Bazley's projection for a perturbed oscillator in five dimensions

(a) A particle in five dimensions has H = −∇² + V with V = V₀ + P, V₀ = r² and P = 2r²/(r² + 1) (ħ²/2m = 1). E₀ is its lowest energy with angular momentum ℓ = 3. Bound E₀ from below using only matrix elements of 1/P.
(b) As in (a), with P = 2r²/(r² + 2).
(c) As in (a), with P = 2r²/(r² + 4).

Bounds are rounded outwards (lower ones down, upper ones up). Gaps and percentages come from the rounded numbers as printed.

(a) Writing ψ = r³Yf(r), with Y a spherical harmonic, makes f a radial function in 11 dimensions, with ∇²f = f″ + 10f′/r and weight r¹⁰.

With V₀ alone the levels are eₙ = 4n + 11, so E₀ ≥ 11. As P > 0, Cauchy–Schwarz gives P ≥ Σ|φᵢ⟩(M⁻¹)ᵢⱼ⟨φⱼ| over the first few eigenfunctions, with Mᵢⱼ = (φᵢ, φⱼ/P). This leaves all other levels unmoved. Here 1/P = 1/2 + 1/(2r²). In units of ‖φ₀‖², integrals are averages over e^(−r²), with ⟨rⁿ⁺²⟩/⟨rⁿ⟩ = (n + 11)/2.

Start with φ₀ = e^(−r²/2):
  M₀₀ = ⟨1/(2r²) + 1/2⟩ = 1/9 + 1/2 = 11/18
The lowest level moves to 11 + 18/11 = 139/11, which is under e₁ = 15 and so bounds E₀.

Add φ₁ = (1 − 2r²/11)e^(−r²/2), of energy 15 and squared norm 2/11:
  M₀₁ = ⟨1/(2r²) + 9/22 − r²/11⟩ = 1/9 + 9/22 − 1/2 = 2/99
  M₁₁ = ⟨1/(2r²) + 7/22 − 20r²/121 + 2r⁴/121⟩ = 1/9 + 7/22 − 10/11 + 13/22 = 1/9
On this span the operator is diag(e) + M⁻¹diag(‖φ‖²) = [[1859/147, −8/147], [−44/147, 2447/147]]. Its characteristic equation 147E² − 4306E + 30943 = 0 has no root below 12.6421, which is under e₂ = 19 and so bounds E₀.

Upper bound. Take f = (1 + r²)φ with φ = e^(−2r²/3), where the prefactor cancels the denominator of P. Averaging over the normalized φ², ⟨rⁿ⁺²⟩/⟨rⁿ⟩ = 3(n + 11)/8, so ⟨r²⟩ = 33/8, ⟨r⁴⟩ = 1287/64 and ⟨r⁶⟩ = 57915/512. Then
  norm = ⟨r⁴ + 2r² + 1⟩ = 1287/64 + 33/4 + 1 = 1879/64
  kinetic = ⟨16r⁶/9 − 16r⁴/9 + 4r²/9⟩ = 6435/32 − 143/4 + 11/6 = 16049/96
  potential = ⟨r⁶ + 4r⁴ + 3r²⟩ = 57915/512 + 1287/16 + 99/8 = 105435/512
and E₀ ≤ (16049/96 + 105435/512)/(1879/64) < 12.7083.

So 12.6421 ≤ E₀ ≤ 12.7083, a gap of 4.0% of the shift that P causes (1.65). Numerically (uncertified) E₀ ≈ 12.64514. On the same scale the lower bounds 11.0000, 12.6363 and 12.6421 miss it by 100%, 0.54% and 0.18%, and the upper by 3.8%.

(b) With V₀ alone the levels are eₙ = 4n + 11, so E₀ ≥ 11. Here 1/P = 1/2 + 1/r².

Start with φ₀ = e^(−r²/2):
  M₀₀ = ⟨1/r² + 1/2⟩ = 2/9 + 1/2 = 13/18
The lowest level moves to 11 + 18/13 = 161/13, which is under e₁ = 15 and so bounds E₀.

Add φ₁ = (1 − 2r²/11)e^(−r²/2), of energy 15 and squared norm 2/11:
  M₀₁ = ⟨1/r² + 7/22 − r²/11⟩ = 2/9 + 7/22 − 1/2 = 4/99
  M₁₁ = ⟨1/r² + 3/22 − 18r²/121 + 2r⁴/121⟩ = 2/9 + 3/22 − 9/11 + 13/22 = 13/99
On this span the operator is diag(e) + M⁻¹diag(‖φ‖²) = [[2519/203, −16/203], [−88/203, 3331/203]]. Its characteristic equation 203E² − 5850E + 41327 = 0 has no root below 12.4003, which is under e₂ = 19 and so bounds E₀.

Upper bound. Take f = (2 + r²)φ with φ = e^(−2r²/3), where the prefactor cancels the denominator of P. Averaging over the normalized φ², ⟨rⁿ⁺²⟩/⟨rⁿ⟩ = 3(n + 11)/8, so ⟨r²⟩ = 33/8, ⟨r⁴⟩ = 1287/64 and ⟨r⁶⟩ = 57915/512. Then
  norm = ⟨r⁴ + 4r² + 4⟩ = 1287/64 + 33/2 + 4 = 2599/64
  kinetic = ⟨16r⁶/9 + 16r⁴/9 + 4r²/9⟩ = 6435/32 + 143/4 + 11/6 = 22913/96
  potential = ⟨r⁶ + 6r⁴ + 8r²⟩ = 57915/512 + 3861/32 + 33 = 136587/512
and E₀ ≤ (22913/96 + 136587/512)/(2599/64) < 12.4466.

So 12.4003 ≤ E₀ ≤ 12.4466, a gap of 3.3% of the shift that P causes (1.41). Numerically (uncertified) E₀ ≈ 12.40579. On the same scale the lower bounds 11.0000, 12.3846 and 12.4003 miss it by 100%, 1.5% and 0.39%, and the upper by 2.9%.

(c) With V₀ alone the levels are eₙ = 4n + 11, so E₀ ≥ 11. Here 1/P = 1/2 + 2/r².

Start with φ₀ = e^(−r²/2):
  M₀₀ = ⟨2/r² + 1/2⟩ = 4/9 + 1/2 = 17/18
The lowest level moves to 11 + 18/17 = 205/17, which is under e₁ = 15 and so bounds E₀.

Add φ₁ = (1 − 2r²/11)e^(−r²/2), of energy 15 and squared norm 2/11:
  M₀₁ = ⟨2/r² + 3/22 − r²/11⟩ = 4/9 + 3/22 − 1/2 = 8/99
  M₁₁ = ⟨2/r² − 5/22 − 14r²/121 + 2r⁴/121⟩ = 4/9 − 5/22 − 7/11 + 13/22 = 17/99
On this span the operator is diag(e) + M⁻¹diag(‖φ‖²) = [[4103/339, −32/339], [−176/339, 5459/339]]. Its characteristic equation 339E² − 9562E + 66055 = 0 has no root below 12.091, which is under e₂ = 19 and so bounds E₀.

Upper bound. Take f = (4 + r²)φ with φ = e^(−5r²/8), where the prefactor cancels the denominator of P. Averaging over the normalized φ², ⟨rⁿ⁺²⟩/⟨rⁿ⟩ = 2(n + 11)/5, so ⟨r²⟩ = 22/5, ⟨r⁴⟩ = 572/25 and ⟨r⁶⟩ = 3432/25. Then
  norm = ⟨r⁴ + 8r² + 16⟩ = 572/25 + 176/5 + 16 = 1852/25
  kinetic = ⟨25r⁶/16 + 15r⁴/2 + 9r²⟩ = 429/2 + 858/5 + 198/5 = 4257/10
  potential = ⟨r⁶ + 10r⁴ + 24r²⟩ = 3432/25 + 1144/5 + 528/5 = 11792/25
and E₀ ≤ (4257/10 + 11792/25)/(1852/25) = 44869/3704 < 12.1137.

So 12.0910 ≤ E₀ ≤ 12.1137, a gap of 2.1% of the shift that P causes (1.10). Numerically (uncertified) E₀ ≈ 12.09759. On the same scale the lower bounds 11.0000, 12.0588 and 12.0910 miss it by 100%, 3.5% and 0.60%, and the upper by 1.5%.